He⁺, 0.45 bohr off the centre of a cavity of radius 0.6: a lower bound from the local energy, built term by term

An electron moves at distance a from a nucleus A of charge 2, fixed on the z axis at z = −0.225. Its distance from the point B on that axis at z = 0.225 is b, and a hard wall confines it to b ≤ 0.6. E is the ground-state energy. In atomic units
  H = −∇²/2 + V, with V = −2/a.
A large variational calculation gives E ≈ 8.9564 (computed). The task is to prove a lower bound without a basis set.

The configurations are |a − b| ≤ 0.45 ≤ a + b with b ≤ 0.6. Let c = (a² + b² − 0.2025)/(2ab), the cosine of the angle between the directions to A and B. The lowest state is unique and has no nodes, so it is a function of a and b. With Δ = ∇²,
  |∇a|² = 1, |∇b|² = 1, ∇a·∇b = c, Δa = 2/a, Δb = 2/b.

The local energy of φ = exp(−S) is
  W = Hφ/φ = V + ΔS/2 − |∇S|²/2.
For any state ψ of this form, integration by parts gives ⟨ψ|H − W|ψ⟩ = ∫|∇ψ − ψ∇φ/φ|²/2 ≥ 0, so E ≥ inf W (Barta's inequality). Here S must be finite inside the region. It may have cusps, but no kink across a surface, which would add a delta function to W. W is concave in the coefficients of S, so optimizing them is a convex problem with one constraint for each configuration, and only a few constraints are active. Adding a multiple of f to S changes W at the rate Δf/2 − ∇S·∇f. It can raise the best bound by at most its coefficient times the sum of these rates, weighted by the active constraints' Lagrange multipliers. Limits are for ε → 0⁺. Where W diverges, the constraint is that its leading coefficient is not negative, and the rates are those of that coefficient. The rates use the printed coefficients. Multipliers and optimized values are only computed. The multipliers add up to 1, apart from those where W diverges, and negligible ones are left out. “Proved” means that W ≥ the bound, with its denominators cleared, was verified rigorously for all configurations by Bernstein subdivision. Proved bounds are rounded down, and the gaps and their percentages come from the bounds and E as printed.

Start with S = αa + β ln(0.36 − b²), for which
  W = (α − 2)/a − α²/2 − 3β/(0.36 − b²) + 2αβbc/(0.36 − b²) − 2(β² + β)b²/(0.36 − b²)².
With β = −1 and α = 2, E ≥ 4.6 is proved, which leaves a gap of 4.4 to the computed E.
At the optimum, the active constraints are:
  (1) a = 0.75, b = 0.3 (on the axis, on the side of B): W = −α²/2 + 20αβ/9 − 200β²/81 + 4α/3 − 1100β/81 − 8/3, multiplier 1
  (2) a = 0.15, b = 0.6 − ε (at the wall, on the axis, on the side of A): ε²W → −β²/2 − β/2, multiplier 8.4
  (3) a = ε, b = 0.45 + ε (at A): εW → α − 2, multiplier 2.9
Constraint (1) lies on a = 0.45 + b, where
  W = 20(α − 2)/(9 + 20b) − 75β/(9 − 25b²) − 1250βb²/(9 − 25b²)² − (α − 50βb/(9 − 25b²))²/2.

Each new term comes from a scan of simple ones, with constants sized from the variational wave function. Every candidate in turn is added, with all the coefficients roughly optimized, and one is picked by how much of the gap it closes, with a penalty for a long Δf. The other candidates shown are sampled afterwards, favouring those that gain, but leaving out any that beat it or nearly tie. Pairs of the candidates shown are tried too, though some may be skipped. A pair is kept only if it looks clearly better than those tried that include the term picked and have no tiny coefficient. The search also tries dropping a term that it added earlier, or changing any constant in it. These tries are reported only when they are adopted.

Round 1. About 35 candidates are tried for a term γf, including these:
  f = a²/(0.3 + a²), Δf = 6/(0.3 + a²) − 14a²/(0.3 + a²)² + 8a⁴/(0.3 + a²)³.
  f = ab⁴, Δf = 20ab² + 2b⁴/a + 8b³c.
  f = a²/(0.1 + a²), Δf = 6/(0.1 + a²) − 14a²/(0.1 + a²)² + 8a⁴/(0.1 + a²)³.
  f = ln(0.46 − b²), Δf = −6/(0.46 − b²) − 4b²/(0.46 − b²)².
  f = a³b², Δf = 6a³ + 12ab² + 12a²bc.
  f = ab, Δf = 2a/b + 2b/a + 2c. It makes εW → 9γ/20 at a = 0.45 + ε, b = ε, so on its own it needs γ ≥ 0.
  f = a²/(0.2 + a), Δf = 6/(0.2 + a) − 6a/(0.2 + a)² + 2a²/(0.2 + a)³.
With all the coefficients optimized again:
  f | rates at (1), (2), (3) | weighted sum | best γ | bound
  a²/(0.3 + a²) | −2.4, 0, 0 | −2.4 | −1.0 | 5.8
  ab⁴ | 0.42, 0, 0.041 | 0.54 | 0.92 | 5.0
  a²/(0.1 + a²) | −1.5, 0, 0 | −1.5 | −0.064 | 4.7
  ln(0.46 − b²) | −2.6, 0, 0 | −2.6 | −0.063 | 4.8
  a³b² | 0.97, 0, 0 | 0.97 | 0.23 | 4.8
  ab | −0.53, 0, 0.45 | 0.78 | no gain (meaning under about 1% of what is left to gain)
  a²/(0.2 + a) | −2.7, 0, 0 | −2.7 | −1.2 | 5.5
Some of their pairs, including the one that looked best, as γf + δg:
  f | g | best γ, δ | bound
  a²/(0.3 + a²) | ab⁴ | −0.93, 0.98 | 6.2
  a²/(0.3 + a²) | a³b² | −0.82, 0.40 | 6.0
  ab | a²/(0.2 + a) | 0.72, −1.7 | 6.8
  a²/(0.3 + a²) | a²/(0.1 + a²) | −1.0, 0.22 | 6.2
Keep ab and a²/(0.2 + a), so that S = αa + β ln(0.36 − b²) + γab + δa²/(0.2 + a).
With δ = −1.6, γ = 0.7, β = −0.97 and α = 2.58, E ≥ 6.7 is proved, which leaves a gap of 2.3.
At the optimum, the active constraints are:
  (1) a = 0.793, b = 0.343 (on the axis, on the side of B): multiplier 0.52
  (2) a = 0.28, b = 0.17 (between A and B): multiplier 0.36
  (3) a = 0.061, b = 0.511 (on the axis, on the side of A): multiplier 0.12
Constraint (3) lies on a = b − 0.45, where
  W = γ(20b − 9)/(20b) + γ + 20(α − 2)/(20b − 9) + 20γb/(20b − 9) + 12δ/(4b − 1) − 12δ(20b − 9)/(5(4b − 1)²) + 4δ(20b − 9)²/(25(4b − 1)³) − 75β/(9 − 25b²) − 1250βb²/(9 − 25b²)² − (α + 0.05γ(20b − 9) + γb + 0.4δ(20b − 9)/(4b − 1) − 0.04δ(20b − 9)²/(4b − 1)² − 50βb/(9 − 25b²))²/2.

Round 2. About 30 candidates are tried for a term ηf, including these:
  f = ln(0.36 + a² − b²), Δf = −2025/(4(9 + 25a² − 25b²)²).
  f = a(a² − b²), Δf = 6a − 2b²/a − 4bc.
  f = b³, Δf = 12b.
  f = a²/(2 + a), Δf = 6/(2 + a) − 6a/(2 + a)² + 2a²/(2 + a)³.
  f = b⁴, Δf = 20b².
  f = ln(0.5 + a), Δf = 2/(a(0.5 + a)) − 1/(0.5 + a)².
With all the coefficients optimized again:
  f | rates at (1), (2), (3) | weighted sum | best η | bound
  ln(0.36 + a² − b²) | −5.3, −2.8, 70 | 4.6 | 0.026 | 6.93
  a(a² − b²) | −4.1, 1.0, −1.3 | −1.9 | −0.65 | 7.60
  b³ | 0.44, 1.0, −6.6 | −0.20 | −0.23 | 6.85
  a²/(2 + a) | −1.4, 1.1, 0.69 | −0.25 | −3.5 | 7.46
  b⁴ | 0.44, 0.29, −4.0 | −0.15 | −0.42 | 6.87
  ln(0.5 + a) | −2.9, 3.5, 5.6 | 0.42 | 1.8 | 7.42
Keep a(a² − b²), so that S = αa + β ln(0.36 − b²) + γab + δa²/(0.2 + a) + ηa(a² − b²).
With η = −0.6, δ = −0.2, γ = 1, β = −1 and α = 1.47, E ≥ 7.57 is proved, which leaves a gap of 1.4.
At the optimum, the active constraints are:
  (1) a = 0.604, b = 0.334 (on the side of B): multiplier 0.687
  (2) a = 0.28, b = 0.17 (between A and B): multiplier 0.31
  (3) a = 0.03, b = 0.48 (on the axis, on the side of A): multiplier 0.003
  (4) a = 0.15, b = 0.6 − ε (at the wall, on the axis, on the side of A): ε²W → −β²/2 − β/2, multiplier 12

Round 3. About 30 candidates are tried for a term ζf, including these:
  f = ln(2.36 + a² − b²), Δf = −2025/(4(59 + 25a² − 25b²)²).
  f = ab⁴.
  f = a², Δf = 6.
  f = ln(0.86 + a² − b²), Δf = −2025/(43 + 50a² − 50b²)².
  f = a²b², Δf = 6a² + 6b² + 8abc.
  f = b⁴/(2 + a), Δf = 20b²/(2 + a) − 2b⁴/(a(2 + a)²) − 8b³c/(2 + a)² + 2b⁴/(2 + a)³.
With all the coefficients optimized again:
  f | rates at (1), (2), (3), (4) | weighted sum | best ζ | bound
  ln(2.36 + a² − b²) | −0.56, −0.065, 3.9, 0 | −0.39 | −0.11 | 7.63
  ab⁴ | 0.37, 0.064, 1.7, 0 | 0.28 | 0.65 | 7.76
  a² | −1.14, 3.01, 2.43, 0 | 0.16 | 1.7 | 7.83
  ln(0.86 + a² − b²) | −1.5, −0.48, 13, 0 | −1.1 | −0.033 | 7.63
  a²b² | 0.48, 0.13, 0.61, 0 | 0.37 | 0.47 | 7.76
  b⁴/(2 + a) | 0.18, 0.13, −1.3, 0 | 0.16 | 0.23 | 7.64
Keep a², so that S = αa + β ln(0.36 − b²) + γab + δa²/(0.2 + a) + ηa(a² − b²) + ζa².
With ζ = 1.7, η = −1.9, δ = −1.4, γ = 0.24, β = −0.99 and α = 1.92, E ≥ 7.8 is proved, which leaves a gap of 1.2.
At the optimum, the active constraints are:
  (1) a = 0.569, b = 0.295 (on the side of B): multiplier 0.44
  (2) a = 0.315, b = 0.135 (between A and B): multiplier 0.26
  (3) a = 0.627, b = 0.445 (on the side of B): multiplier 0.21
  (4) a = 0.057, b = 0.507 (on the axis, on the side of A): multiplier 0.09

Round 4. About 25 candidates are tried for a term κf, including these:
  f = a/(1.36 − b²), Δf = 2/(a(1.36 − b²)) + 6a/(1.36 − b²)² + 4bc/(1.36 − b²)² + 8ab²/(1.36 − b²)³.
  f = ln(0.03 + b²), Δf = 6/(0.03 + b²) − 4b²/(0.03 + b²)².
  f = a⁴, Δf = 20a².
  f = b⁴.
  f = ln(0.56 + a² − b²), Δf = −2025/(4(14 + 25a² − 25b²)²).
With all the coefficients optimized again:
  f | rates at (1), (2), (3), (4) | weighted sum | best κ | bound
  a/(1.36 − b²) | −0.13, 2.6, −4.3, 5.4 | 0.20 | 0.40 | 7.88
  ln(0.03 + b²) | −4.7, 48, −23, −38 | 2.2 | no gain
  a⁴ | 1.2, 0.96, −1.6, 0.024 | 0.44 | 0.29 | 7.93
  b⁴ | 0.51, 0.19, −0.60, −3.7 | −0.19 | −0.34 | 7.87
  ln(0.56 + a² − b²) | −2.0, −1.4, −1.4, 31 | 1.3 | 0.025 | 7.85
Keep a⁴, so that S = αa + β ln(0.36 − b²) + γab + δa²/(0.2 + a) + ηa(a² − b²) + ζa² + κa⁴.
With κ = 0.3, ζ = 0.9, η = −1.5, δ = −0.7, γ = 0.33, β = −0.999 and α = 1.73, E ≥ 7.89 is proved, which leaves a gap of 1.1.
At the optimum, the active constraints are:
  (1) a = 0.548, b = 0.276 (on the side of B): multiplier 0.57
  (2) a = 0.31, b = 0.14 (between A and B): multiplier 0.33
  (3) a = 0.74, b = 0.53 (on the side of B): multiplier 0.07
  (4) a = 0.052, b = 0.502 (on the axis, on the side of A): multiplier 0.03

Round 5. About 20 candidates are tried for a term νf, including these:
  f = ln(0.1 + b²), Δf = 6/(0.1 + b²) − 4b²/(0.1 + b²)².
  f = b³.
  f = a²b².
  f = ln(1.36 − b²), Δf = −6/(1.36 − b²) − 4b²/(1.36 − b²)².
With all the coefficients optimized again:
  f | rates at (1), (2), (3), (4) | weighted sum | best ν | bound
  ln(0.1 + b²) | 2.0, 23, −39, −28 | 5.2 | 0.049 | 8.05
  b³ | 0.92, 0.86, −10, −5.7 | −0.063 | no gain
  a²b² | 0.73, 0.18, −11, 0.54 | −0.28 | −2.6 | 8.23
  ln(1.36 − b²) | −1.0, −2.3, 12, 7.3 | −0.27 | −0.11 | 7.94
Keep a²b², so that S = αa + β ln(0.36 − b²) + γab + δa²/(0.2 + a) + ηa(a² − b²) + ζa² + κa⁴ + νa²b².
With ν = −2.6, κ = 1.8, ζ = 2.4, η = −3.7, δ = −0.9, γ = 0, β = −0.987 and α = 1.29, E ≥ 8.21 is proved, which leaves a gap of 0.75.

So far, S = 1.29a − 0.987 ln(0.36 − b²) − 0.9a²/(0.2 + a) − 3.7a(a² − b²) + 2.4a² + 1.8a⁴ − 2.6a²b²
gives E ≥ 8.21. The gap is 17% of the first one. Optimized, all the terms give 8.23, and leaving out one that was added earlier would give:
  without ab: 8.23
  without a²/(0.2 + a): 8.02
  without a(a² − b²): 7.61
  without a²: 7.81
  without a⁴: 7.85

The search went further. Those steps are left out, as each gained little or was not proved, but they did lead to a better bound. The best one proved is E ≥ 8.29, which leaves a gap of 0.67, and comes from
  S = 1.08a − 0.974 ln(0.36 − b²) − 0.7a²/(0.2 + a) − 3.72a(a² − b²) + 2.26a² + 1.9a⁴ − 3a²b² + 0.1a/(0.66 − b²).